Weighted clusters for the spin-1/2 ring-exchange model on the triangle-decorated body-centred cubic lattice, J = (1, 1), K = 0.2

Spins 1/2 sit on the infinite body-centred cubic lattice with an extra site joined to both ends of every bond. Its 3D cell has five sites (A, B1 to B4), and A(1,0,0) is A shifted by (1,0,0) cells. Each cell's twelve bonds form two symmetry classes:
class 1, J₁ = 1: A–A(1,0,0), A–A(0,1,0), A–A(0,0,1), A–A(1,1,1) (original bonds, making a connected net)
class 2, J₂ = 1: A–B1, A–B1(0,0,−1), A–B2, A–B2(1,0,0), A–B3, A–B3(−1,−1,−1), A–B4, A–B4(0,1,0) (making a connected net)
H = Σ J Sᵢ·Sⱼ + K Σ R counts each bond once, with K = 0.2 and ħ = 1. Each cell has a term R on the rings A–A(0,0,1)–A(0,1,1)–A(0,1,0), A–A(0,0,1)–A(1,0,1)–A(1,0,0), A–A(0,0,1)–A(1,1,2)–A(1,1,1), A–A(0,1,0)–A(1,1,0)–A(1,0,0), A–A(0,1,0)–A(1,2,1)–A(1,1,1) and A–A(1,0,0)–A(2,1,1)–A(1,1,1). It is the cyclic permutation of the four spins plus its inverse. Bound the ground-state energy per site, e.

Bounds are rounded outwards (lower ones down, upper ones up). Unless stated otherwise, gaps and percentages come from the printed numbers.

Let c₁, c₂ be the means of ⟨S·S⟩ over each class and r that of ⟨R⟩ over the rings. Then e = 0.8 c₁ + 1.6 c₂ + 0.24 r. One bond has S·S = −3/4, 1/4 at total spin 0, 1, with levels −0.75, 0.25. R lies between −2 and 2. Term by term, e ≥ −(12/5) × 0.75 − (6/5) × 0.4 = −2.2800.

Any state bounds e from above. These repeat a unit along the given cell vectors, perhaps with commuting or disjoint gates on top, so that interval arithmetic can evaluate them on the infinite lattice.
optimized unit | repeated by | e ≤
20 unentangled spins | (1,2,1) (1,0,1) (1,0,−1) | −0.3228
one 16-site and four 1-site clusters | (1,2,1) (1,0,1) (1,0,−1) | −0.3607
one 16-site and four 1-site clusters joined by two 4-site gates | (1,2,1) (1,0,1) (1,0,−1) | −0.3769

For Anderson's cluster bound, spread one cell's total couplings, 4 for c₁, 8 for c₂ and 1.2 for r, over the matching terms in a cluster, to make an operator W. Averaged over its symmetry copies, ⟨W⟩ = 5e in the ground state, so e ≥ λ/5 for its lowest eigenvalue λ. The weights can be tuned, and other terms added with weights that cancel over equivalent places, since neither changes that average. These are five of 37 clusters tried with tuned weights, each the best trade-off of bound and simplicity in its size range, except IV, picked as a weaker contrast:
I, a class-1 square with four of its 48 neighbours: A, A(1,0,0), A(1,1,0), A(0,0,−1), B1(0,0,−1), B3(0,0,−1), A(1,0,−1), A(0,−1,−1)
II, a triangle with seven of its 28 neighbours: A, B1, A(0,0,1), B2, A(−1,0,0), A(−1,0,1), A(−1,−1,0), A(0,1,1), B3(−1,−1,0), B4(0,1,1)
III, a triangle with ten of its 28 neighbours: A, B1, A(0,0,1), B2, A(−1,0,0), A(−1,−1,0), A(0,1,1), B3(−1,−1,0), B4(0,1,1), A(0,−1,0), A(1,1,1), A(1,0,1), B2(1,0,1)
IV, B1 with its two neighbours and ten further sites: B1, A, A(0,0,1), B1(0,0,1), B1(0,0,−1), A(0,0,−1), A(0,0,2), A(−1,0,0), A(0,−1,0), A(−1,−1,0), A(1,0,1), A(0,1,1), A(1,1,1)
V, a class-1 square with twelve of its 50 neighbours: A, A(1,0,0), A(1,1,0), A(0,1,0), B2(1,0,0), B4(1,1,0), A(0,0,−1), A(1,1,1), A(−1,0,−1), A(0,1,1), A(0,1,−1), A(1,2,1), A(−1,0,0), A(1,2,0), B4(0,1,0), B2(1,1,0)

The table has certified lower bounds on e, with the number of free weights in brackets. The gap is from a row's best bound to the best trial state's energy, relative to 0.4369, that state's depth below the infinite-temperature energy 0.06.
cluster | sites | bonds by class | equal weights | tuned weights | added pair terms | added four-site terms | gap | seconds
I | 8 | 8+4 | −1.1110 | −0.8512 (4) | −0.8396 (9) | −0.7876 (54) | 94% | 0.3
II | 10 | 8+8 | −0.9427 | −0.8034 (11) | −0.7822 (23) | not run | 93% | 0.3
III | 13 | 13+10 | −0.8987 | −0.7221 (17) | −0.7145 (42) | not run | 77% | 5
IV | 13 | 15+6 | −1.0245 | −0.7693 (5) | −0.7594 (8) | −0.7238 (26) | 79% | 2
V | 16 | 22+8 | −0.9150 | −0.6888 (13) | −0.6800 (35) | not run | 69% | 30
On V, tuned weights close 42% of the gap from −0.9150 and added pair terms 1.6%.

Number the sites of V from 1 to 16. Each row's terms share its weight evenly.
for | terms | equal weight | mean in a ground state of that W | tuned weight
c₁ | 1–2, 2–3 | 4/11 | 0.172 | 1.499
c₁ | 1–4, 3–4 | 4/11 | 0.172 | 2.191
c₁ | 1–7, 1–8, 3–7, 3–8 | 8/11 | −0.088 | 0.27
c₁ | 1–13, 3–14 | 4/11 | 0.036 | 0.139
c₁ | 4–9, 4–10, 4–11, 4–12 | 8/11 | −0.025 | 0.629
c₁ | 7–9, 7–11, 8–10, 8–12 | 8/11 | −0.425 | −0.589
c₁ | 9–13, 10–13, 11–14, 12–14 | 8/11 | −0.427 | −0.139
c₂ | 1–5, 3–6 | 2 | −0.427 | 1.945
c₂ | 1–15, 3–16 | 2 | −0.442 | 2.431
c₂ | 2–5, 2–6 | 2 | −0.459 | 1.151
c₂ | 4–15, 4–16 | 2 | −0.434 | 2.473
r | 1–4–3–2 | 0.1 | 1.409 | 0.084
r | 7–1–8–3 | 0.1 | −0.023 | 0.139
r | 1–4–12–8, 4–10–8–3, 7–1–4–11, 9–7–3–4 | 0.4 | −0.538 | 0.537
r | 3–8–12–14, 7–11–14–3, 9–13–1–7, 13–1–8–10 | 0.4 | −0.648 | 0.308
r | 9–13–10–4, 11–4–12–14 | 0.2 | −0.750 | 0.132
Equal weights let r be −0.750 on 9–13–10–4 but 1.409 on the equivalent 1–4–3–2. Tuning gives these two terms the weights 0.066 and 0.084, and both means become −0.645 in a mixture of the tuned W's lowest states. For total Sᶻ = 1, 2, 3, 4, 5, W's lowest levels are −3.4436, −3.4436, −3.4436, −3.3958, −3.2765, and no other sector goes below the least of them. With these rounded weights, interval Cholesky factorization proves W ≥ −3.4437, so e ≥ −0.6888.

That optimum still tells apart operators that the lattice makes equivalent. Added terms equalize the sets (a), (b) and (c) in turn, each the best of up to four tried, using 14 of the 22 further free weights.
set | added terms | mean just before its turn | weight
(a) | S·S on 1–11, 1–12, 3–9, 3–10 | −0.030 | 0.28
(a) | S·S on 2–4 | −0.033 | 0.14
(a) | S·S on 7–8 | −0.158 | −0.13
(a) | S·S on 7–13, 7–14, 8–13, 8–14 | −0.082 | −0.18
(a) | S·S on 9–10, 11–12 | −0.207 | −0.11
(b) | S·S on 1–6, 3–5 | 0.074 | 0.04
(b) | S·S on 1–16, 3–15 | 0.032 | −0.07
(b) | S·S on 5–7, 5–8, 6–7, 6–8 | 0.004 | −0.42
(b) | S·S on 7–15, 7–16, 8–15, 8–16 | 0.075 | 0.09
(b) | S·S on 9–15, 10–15, 11–16, 12–16 | 0.060 | 0.2
(b) | S·S on 13–15, 14–16 | 0.070 | 0.16
(c) | S·S on 1–3 | −0.030 | −0.05
(c) | S·S on 1–9, 1–10, 3–11, 3–12 | −0.021 | 0.14
(c) | S·S on 2–7, 2–8 | −0.069 | −0.2
(c) | S·S on 4–7, 4–8 | −0.029 | −0.03
(c) | S·S on 4–13, 4–14 | −0.012 | 0.18
(c) | S·S on 9–11, 10–12 | −0.069 | −0.04
The 16 earlier weights are now 1.54, 2.53, −0.23, 0.26, 0.6, −0.42, −0.28, 1.92, 2.38, 1.18, 2.52, 0.08, 0.2, 0.48, 0.26, 0.18. With this rounding, W ≥ −3.4055, so e ≥ −0.6811, a gain of 0.0077. With unrounded weights, the three steps bring 53%, 29% and 18% of the gain. The table's −0.6800 comes from a separate certificate, with all 35 free weights tuned to seven decimals.

The best lower bound is the table's entry for V with added pair terms, whose certificate isn't printed. So −0.6800 ≤ e ≤ −0.3769, which is 0.0541 to 0.3572 below the unentangled state's −0.3228.
uncertified mean | optimum of cluster V | best trial state | difference × coefficient in e
c₁ | −0.0915 | −0.0151 | 0.0611
c₂ | −0.2844 | −0.2022 | 0.1315
r | −0.6320 | −0.1723 | 0.1103
The last column adds up to 0.3029, which differs from cluster V's gap of 0.3031 owing to rounding.

Retuning cluster III, without added terms, at other values of K gives these bounds, beside its uncertified means:
K | e ≥ | c₁ | c₂ | r
−0.4 | −1.3066 | 0.24 | −0.36 | 1.93
−0.2 | −0.8537 | 0.21 | −0.37 | 1.82
0 | −0.5073 | −0.02 | −0.31 | 0.67
0.4 | −1.0337 | −0.15 | −0.15 | −1.41
0.6 | −1.3849 | −0.16 | −0.11 | −1.50
1 | −2.1255 | −0.17 | −0.07 | −1.57
Used as a trial state at another K, the original ground state has energy e + (1.2 r)(K − 0.2), which can't be below that row's bound. Since e ≤ −0.3769, K = 1 gives r ≥ (−2.1255 + 0.3769)/0.96 ≥ −1.822 and K = 0 gives r ≤ (−0.5073 + 0.3769)/(−0.24) ≤ 0.544.